Ising model on the checkerboard lattice, with J₁, J₂, J₂′, J₃, J₅′ and J₆

The infinite checkerboard lattice consists of the integer points (x, y) with x + y odd, with metric R² = x² + y². Only symmetries that also keep the grid of points with x and y both even count. Each site has a spin σ = ±1, and H = Σ J σᵢσⱼ, counting each pair once, with couplings labelled by symmetry class.

class | R² | example | pairs per site
1 | 2 | (1,0) to (0,1) | 2
2 | 4 | (−1,0) to (1,0) | 1
2′ | 4 | (0,1) to (2,1) | 1
3 | 8 | (−1,0) to (1,2) | 2
5′ | 16 | (0,1) to (4,1) | 1
6 | 18 | (3,0) to (0,3) | 2

Bound the ground-state energy per site, E₀, for (J₁, J₂, J₂′, J₃, J₅′, J₆) = (−8, 4, −4, 1, 1, 2), (8, 5, −6, 1, 3, −1), (8, 7, −2, −1, 6, −2) and (10, 1, 6, 1, −1, −1).

With spatial averages C = ⟨σᵢσⱼ⟩, the energy per site is E = 2J₁C₁ + J₂C₂ + J₂′C₂′ + 2J₃C₃ + J₅′C₅′ + 2J₆C₆. An inequality that holds in every state of a small cluster can be averaged over all the cluster's symmetry images. That makes it a linear constraint on these moments in any configuration, periodic or not. Below, a, b, c, … are the values on a cluster's sites, in order, and brackets give the classes of their pairs. Each step adds a constraint that the last optimum violates, and minimizes E again. The steps were picked from a wider search, with the final certificate known.

For (−8, 4, −4, 1, 1, 2), E = −16C₁ + 4C₂ − 4C₂′ + 2C₃ + C₅′ + 4C₆. Term by term, E ≥ −31 at the moments (C₁, C₂, C₂′, C₃, C₅′, C₆) = (1, −1, 1, −1, −1, −1).
On the right triangle a (−1,0), b (1,0), c (0,1) [ac, bc in class 1; ab in 2], ⟨(a+b−c)²⟩ = 3 − 4C₁ + 2C₂ ≥ 1, as the sum is odd, so L₁ = 1 − 2C₁ + C₂ ≥ 0. It was −2 at the last optimum; now linear programming gives E ≥ −23 at (1, 1, 1, −1, −1, −1).
On the straight row a (0,−1), b (1,0), c (2,1) [ab, bc in 1; ac in 3], (a−b+c)² ≥ 1 gives L₂ = 1 − 2C₁ + C₃ ≥ 0. It was −2; now E ≥ −19 at (1, 1, 1, 1, −1, −1).
On (0,−1), (1,0), (3,2) [ab in 1; bc in 3; ac in 6], (a−b+c)² ≥ 1 gives L₃ = 1 − C₁ − C₃ + C₆ ≥ 0. It was −2; now E ≥ −49/3 at (1/3, −1/3, 1, −1/3, −1, −1).
On (−2,1), (0,1), (2,1) [ab, bc in 2′; ac in 5′], (a−b+c)² ≥ 1 gives L₄ = 1 − 2C₂′ + C₅′ ≥ 0. It was −2; now E ≥ −43/3 at (1/3, −1/3, 1, −1/3, 1, −1).
On a (1,0), b (0,1), c (−2,1), d (1,−2) [ab in 1; bc, da in 2′; cd in 6], one of a = b, b = c, c ≠ d, d = a must fail. Their failure rates obey (1 − C₁)/2 + 2(1 − C₂′)/2 + (1 + C₆)/2 ≥ 1, or L₅ = 2 − C₁ − 2C₂′ + C₆ ≥ 0. It was −4/3; now E ≥ −13 at (1/3, −1/3, 1/3, −1/3, −1/3, −1).
On a (0,1), b (−2,1), c (1,−2), d (4,1) [ab in 2′; da in 5′; bc, cd in 6], one of a = b, b ≠ c, c ≠ d, d ≠ a must fail. Their failure rates obey (1 − C₂′)/2 + 2(1 + C₆)/2 + (1 + C₅′)/2 ≥ 1, or L₆ = 2 − C₂′ + C₅′ + 2C₆ ≥ 0. It was −2/3; now E ≥ −87/7 at (3/7, −1/7, 3/7, −1/7, −1/7, −5/7).
On a (3,−2), b (0,−1), c (3,0), d (0,1), e (3,2) [bd in 2; ac, ce in 2′; ab, bc, cd, de in a further class 4, with R² = 10; ae in 5′; ad, be in 6], ⟨(a+b−c+d+e)²⟩ = 5 + 2C₂ − 4C₂′ + 2C₅′ + 4C₆ ≥ 1, so L₇ = 2 + C₂ − 2C₂′ + C₅′ + 2C₆ ≥ 0. It was −4/7; now E ≥ −12 at (1/2, 0, 1/2, 0, 0, −1/2).
The certificate is E + 12 = (13/4)L₁ + (7/2)L₂ + (3/2)L₃ + (1/4)L₄ + L₅ + (3/4)L₇, in which no term is negative. From above, a search of periodic cells suggests σ = −1 only at (3,−2), (0,−1), (2,−1), (1,0), (3,0), (0,1), (2,1), (1,2), with periods (4,0), (0,8) (16-site cell). Per cell 8 of 32, 8 of 16, 4 of 16, 16 of 32, 8 of 16 and 24 of 32 pairs are antiparallel, which matches the optimum, so E₀ = −12.
Relative to the ordering energy (a uniformly random configuration’s energy minus this one’s), 12, the gap went 158%, 92%, 58%, 36%, 19%, 8.3%, 3.6%, 0, and dropping one constraint reopens it to 42% (L₁), 50% (L₂), 17% (L₃), 2.8% (L₄), 8.3% (L₅) or 3.6% (L₇). For general couplings the multipliers are (6J₂ − 2J₁ − J₂′ − 4J₃ − 2J₅′ − 6J₆)/8 on L₁, (J₂′ + 4J₃ + 2J₅′ + 2J₆ − 2J₁ − 2J₂)/4 on L₂, (J₂′ + 2J₅′ + 2J₆ − 2J₁ − 2J₂ − 4J₃)/4 on L₃, (6J₅′ − 2J₁ − 2J₂ − J₂′ − 4J₃ − 6J₆)/8 on L₄, (−J₂′ − 2J₅′)/2 on L₅ and (2J₁ + 2J₂ + J₂′ + 4J₃ + 2J₅′ + 6J₆)/8 on L₇. Varying J₂ alone, the proof holds for 1 ≤ J₂ ≤ 5. Below 1 the structure is beaten by σ = +1 everywhere, with moments (1, 1, 1, 1, 1, 1).

For (8, 5, −6, 1, 3, −1), E = 16C₁ + 5C₂ − 6C₂′ + 2C₃ + 3C₅′ − 2C₆. With L₁ to L₇, E ≥ −28 at (−1, −1, 1, −1, 1, 1).
On the sites of L₁, (a+b+c)² ≥ 1 gives L₈ = 1 + 2C₁ + C₂ ≥ 0. It was −2; now E ≥ −18 at (−1, 1, 1, −1, 1, 1).
On the sites of L₂, (a+b+c)² ≥ 1 gives L₉ = 1 + 2C₁ + C₃ ≥ 0. It was −2; now E ≥ −14 at (−1, 1, 1, 1, 1, 1).
On the sites of L₃, (a+b−c)² ≥ 1 gives L₁₀ = 1 + C₁ − C₃ − C₆ ≥ 0. It was −2; now E ≥ −38/3 at (−1/3, −1/3, 1, −1/3, 1, 1).
On the parallelogram a (0,3), b (−2,3), c (1,0), d (3,0) [cd in 2; ab in 2′; bc, da in 6], one of a = b, b = c, c ≠ d, d = a must fail. Their failure rates obey (1 − C₂′)/2 + 2(1 − C₆)/2 + (1 + C₂)/2 ≥ 1, or L₁₁ = 2 + C₂ − C₂′ − 2C₆ ≥ 0. It was −4/3; now E ≥ −25/2 at (−3/8, −1/4, 0, −1/4, −1, 7/8).
On a (1,−2), b (−2,1), c (0,1), d (4,1) [bc in 2′; cd in 5′; ab, da in 6], one of a = b, b = c, c ≠ d, d = a must fail. Their failure rates obey 2(1 − C₆)/2 + (1 − C₂′)/2 + (1 + C₅′)/2 ≥ 1, or L₁₂ = 2 − C₂′ + C₅′ − 2C₆ ≥ 0. It was −3/4; now E ≥ −86/7 at (−3/7, −1/7, 3/7, −1/7, −1/7, 5/7).
On the sites of L₇, ⟨(b+c+d−a−e)²⟩ = 5 + 2C₂ − 4C₂′ + 2C₅′ − 4C₆ ≥ 1, so L₁₃ = 2 + C₂ − 2C₂′ + C₅′ − 2C₆ ≥ 0. It was −4/7; now E ≥ −12 at (−1/2, 0, 1, 0, 1, 1/2).
The certificate is E + 12 = (5/2)L₄ + (9/2)L₈ + 3L₉ + L₁₀ + (1/2)L₁₃. Take σ = −1 only at (1,−2), (3,−2), (1,0), (0,1), (2,1), (0,3), (2,3), (3,4), with periods (4,0), (0,8) (16-site cell). Per cell 24 of 32, 8 of 16, 4 of 16, 16 of 32, 8 of 16 and 8 of 32 pairs are antiparallel, and the moments are (−1/2, 0, 1/2, 0, 0, 1/2), so E₀ = −12.
Relative to the ordering energy, 12, the gap went 133%, 50%, 17%, 5.6%, 4.2%, 2.4%, 0, and dropping one constraint reopens it to 28% (L₄), 50% (L₈), 50% (L₉), 17% (L₁₀) or 2.4% (L₁₃). The simpler choice of σ = −1 only where 5x + y ≡ 1, 3, 5 mod 12 (12-site cell) has moments (−2/3, 1/3, 1/3, 1/3, −1/3, 0), so the certificate's nonzero term is L₁₃ = 4/3, and it lies (1/2)·(4/3) = 2/3 above the lower bound.

For (8, 7, −2, −1, 6, −2), E = 16C₁ + 7C₂ − 2C₂′ − 2C₃ + 6C₅′ − 4C₆. With L₁ to L₁₃, E ≥ −16 at (−1/2, 0, 0, 0, −1, 1/2).
On a (1,4), b (4,1), c (0,1), d (1,0) [cd in 1; bc, da in 5′; ab in 6], one of a = b, b ≠ c, c ≠ d, d ≠ a must fail. Their failure rates obey (1 − C₆)/2 + 2(1 + C₅′)/2 + (1 + C₁)/2 ≥ 1, or L₁₄ = 2 + C₁ + 2C₅′ − C₆ ≥ 0. It was −1; now E ≥ −15 at (0, −1, 0, 1, −1, 0).
On (0,−1), (−2,1), (2,1) [ab, ac in 3; bc in 5′], (b+c−a)² ≥ 1 gives L₁₅ = 1 − 2C₃ + C₅′ ≥ 0. It was −2; now E ≥ −69/5 at (−2/5, −1/5, 1/5, 1/5, −3/5, 2/5).
On a (−2,−1), b (2,−1), c (−1,0), d (1,0), e (0,1), f (−1,2), g (1,2) [ac, bd, ce, de, ef, eg in 1; cd, fg in 2; cf, dg in 2′; ae, be, cg, df in 3; ad, af, bc, bg in 4; ab in 5′; ag, bf in 6], ⟨(2a+2b+c+d−e−f−g)²⟩ = 13 + 8C₁ + 4C₂ − 4C₂′ − 12C₃ + 8C₅′ − 8C₆ ≥ 1, so L₁₆ = 3 + 2C₁ + C₂ − C₂′ − 3C₃ + 2C₅′ − 2C₆ ≥ 0. It was −4/5; now E ≥ −173/13 at (−6/13, −1/13, 3/13, −1/13, −7/13, 6/13).
On a (1,−2), b (0,−1), c (−1,0), d (1,0), e (−2,1), f (0,1), g (2,1) [ab, bc, bd, ce, cf, df, dg in 1; bf, cd in 2; ad, ef, fg in 2′; ac, be, bg in 3; af, ag, cg, de in 4; eg in 5′; ae in 6], ⟨(b+c+d+e+f+g−a)²⟩ = 7 + 10C₁ + 4C₂ + 2C₂′ + 2C₃ + 2C₅′ − 2C₆ ≥ 1, so L₁₇ = 3 + 5C₁ + 2C₂ + C₂′ + C₃ + C₅′ − C₆ ≥ 0. It was −4/13; now E ≥ −13 at (−4/7, 1/7, 1/7, 1/7, −5/7, 0).
The certificate is E + 13 = L₄ + 4L₈ + L₁₄ + L₁₆ + L₁₇. Take σ = −1 only at (−1,−2), (3,−2), (−2,−1), (4,−1), (1,0), (5,0), (0,1), (2,1), (1,2), (5,2), (−2,3), (4,3), (−1,4), (3,4), (0,5), (2,5), with periods (8,0), (0,8) (32-site 4×4 cell). Per cell 32 of 64, 32 of 32, 16 of 32, 32 of 64, 32 of 32 and 32 of 64 pairs are antiparallel, and the moments are (0, −1, 0, 0, −1, 0), so E₀ = −13.
Relative to the ordering energy, 13, the gap went 23%, 15%, 6.2%, 2.4%, 0, and dropping one constraint reopens it to 4.9% (L₄), 15% (L₈), 6.2% (L₁₆) or 2.4% (L₁₇). Dropping just L₁₄ costs nothing. The simpler choice of σ = −1 only where 3x + y ≡ 1, 3 mod 8 (8-site cell) has moments (−1/2, 0, 0, 0, −1, −1/2), so the certificate's nonzero term is L₁₆ = 1, and it lies 1 above the lower bound.

For (10, 1, 6, 1, −1, −1), E = 20C₁ + C₂ + 6C₂′ + 2C₃ − C₅′ − 2C₆. With L₁ to L₁₇, E ≥ −22 at (−1, 1, −1, 1, 1, −1).
On (1,0), (0,1), (2,1) [ab, ac in 1; bc in 2′], (a+b+c)² ≥ 1 gives L₁₈ = 1 + 2C₁ + C₂′ ≥ 0. It was −2; now E ≥ −38/3 at (−1/3, −1/3, −1/3, −1/3, 1, 1).
On a (0,1), b (4,1), c (1,−2), d (−2,1) [da in 2′; ab in 5′; bc, cd in 6], one of a = b, b = c, c = d, d ≠ a must fail. Their failure rates obey (1 − C₅′)/2 + 2(1 − C₆)/2 + (1 + C₂′)/2 ≥ 1, or L₁₉ = 2 + C₂′ − C₅′ − 2C₆ ≥ 0. It was −4/3; now E ≥ −12 at (−1/2, 0, 0, 0, 1, 1/2).
On a (1,0), b (1,4), c (4,1), d (0,1) [da in 1; ab, cd in 5′; bc in 6], one of a = b, b = c, c = d, d ≠ a must fail. Their failure rates obey 2(1 − C₅′)/2 + (1 − C₆)/2 + (1 + C₁)/2 ≥ 1, or L₂₀ = 2 + C₁ − 2C₅′ − C₆ ≥ 0. It was −1; now E ≥ −82/7 at (−3/7, −1/7, −1/7, −1/7, 3/7, 5/7).
On a (−1,0), b (1,0), c (−2,1), d (0,1), e (2,1), f (−1,2), g (1,2), add these lines, whose means follow the arrows:
  2(ad + bd + df + dg) + ac + be + cf + eg → 12C₁
  ab + fg → 2C₂
  af + bg + cd + de → 4C₂′
  ag + bf → 2C₃
  −ce → −C₅′
Over 2⁷ states the least sum is −5, so L₂₁ = 5 + 12C₁ + 2C₂ + 4C₂′ + 2C₃ − C₅′ ≥ 0. It was −12/7; now E ≥ −76/7 at (−3/7, 5/7, −1/7, −1/7, 3/7, 5/7).
On a (3,0), b (0,3), c (0,1), d (1,0) [cd in 1; bc, da in 2; ab in 6], one of a = b, b = c, c ≠ d, d = a must fail. Their failure rates obey (1 − C₆)/2 + 2(1 − C₂)/2 + (1 + C₁)/2 ≥ 1, or L₂₂ = 2 + C₁ − 2C₂ − C₆ ≥ 0. It was −4/7; now E ≥ −32/3 at (−1/3, 1/3, −1/3, −1/3, −1/3, 1).
On (1,0), (3,0), (0,3) [ab in 2; ac in 4; bc in 6], (a−b+c)² ≥ 1 gives 1 − C₂ − C₆ + C₄ ≥ 0. On (−4,−1), (1,0), (0,1) [bc in 1; ac in a further class 7′, with R² = 20; ab in a further class 8, with R² = 26], (a+b+c)² ≥ 1 gives 1 + C₁ + C₇′ + C₈ ≥ 0. On (3,0), (−2,1), (1,4) [bc in 6; ac in 7′; ab in 8], (a−b+c)² ≥ 1 gives 1 − C₆ + C₇′ − C₈ ≥ 0. On a (−2,−1), b (1,0), c (0,1), d (2,1), e (1,2) [bc, bd, ce, de in 1; be, cd in 2′; ac in 3; ab in 4; ae in 6; ad in 7′], ⟨(b+c+d+e−a)²⟩ = 5 + 8C₁ + 4C₂′ − 2C₃ − 2C₆ − 2C₄ − 2C₇′ ≥ 1, so 2 + 4C₁ + 2C₂′ − C₃ − C₆ − C₄ − C₇′ ≥ 0. Adding these four with weights 2, 1, 1 and 2 cancels C₄, C₇′ and C₈ and leaves L₂₃ = 8 + 9C₁ − 2C₂ + 4C₂′ − 2C₃ − 5C₆ ≥ 0. It was −4/3; now E ≥ −21/2 at (−1/2, 1/2, 0, 0, 0, 1/2).
The certificate is E + 21/2 = (5/4)L₉ + L₁₀ + (3/2)L₁₈ + L₂₁ + (3/8)L₂₂ + (1/8)L₂₃. Take σ = −1 only where 4x + y ≡ 0, 1, 2, 3, 7, 8, 9, 10 mod 16 (16-site cell). Per cell 24 of 32, 4 of 16, 8 of 16, 16 of 32, 8 of 16 and 8 of 32 pairs are antiparallel, which matches the optimum, so E₀ = −21/2.
Relative to the ordering energy, 21/2, the gap went 110%, 21%, 14%, 12%, 3.4%, 1.6%, 0, and dropping one constraint reopens it to 2.4% (L₉), 3.7% (L₁₀), 2.9% (L₁₈), 12% (L₂₁), 1.6% (L₂₂) or 1.6% (L₂₃). As C₃ = (1/2)L₉ − L₁₀ − L₁₈ − (1/4)L₂₂ + (1/4)L₂₃, any configuration within ε of E₀ has −ε ≤ C₃ ≤ 2ε.

The searches whose results were kept took 0.9 s.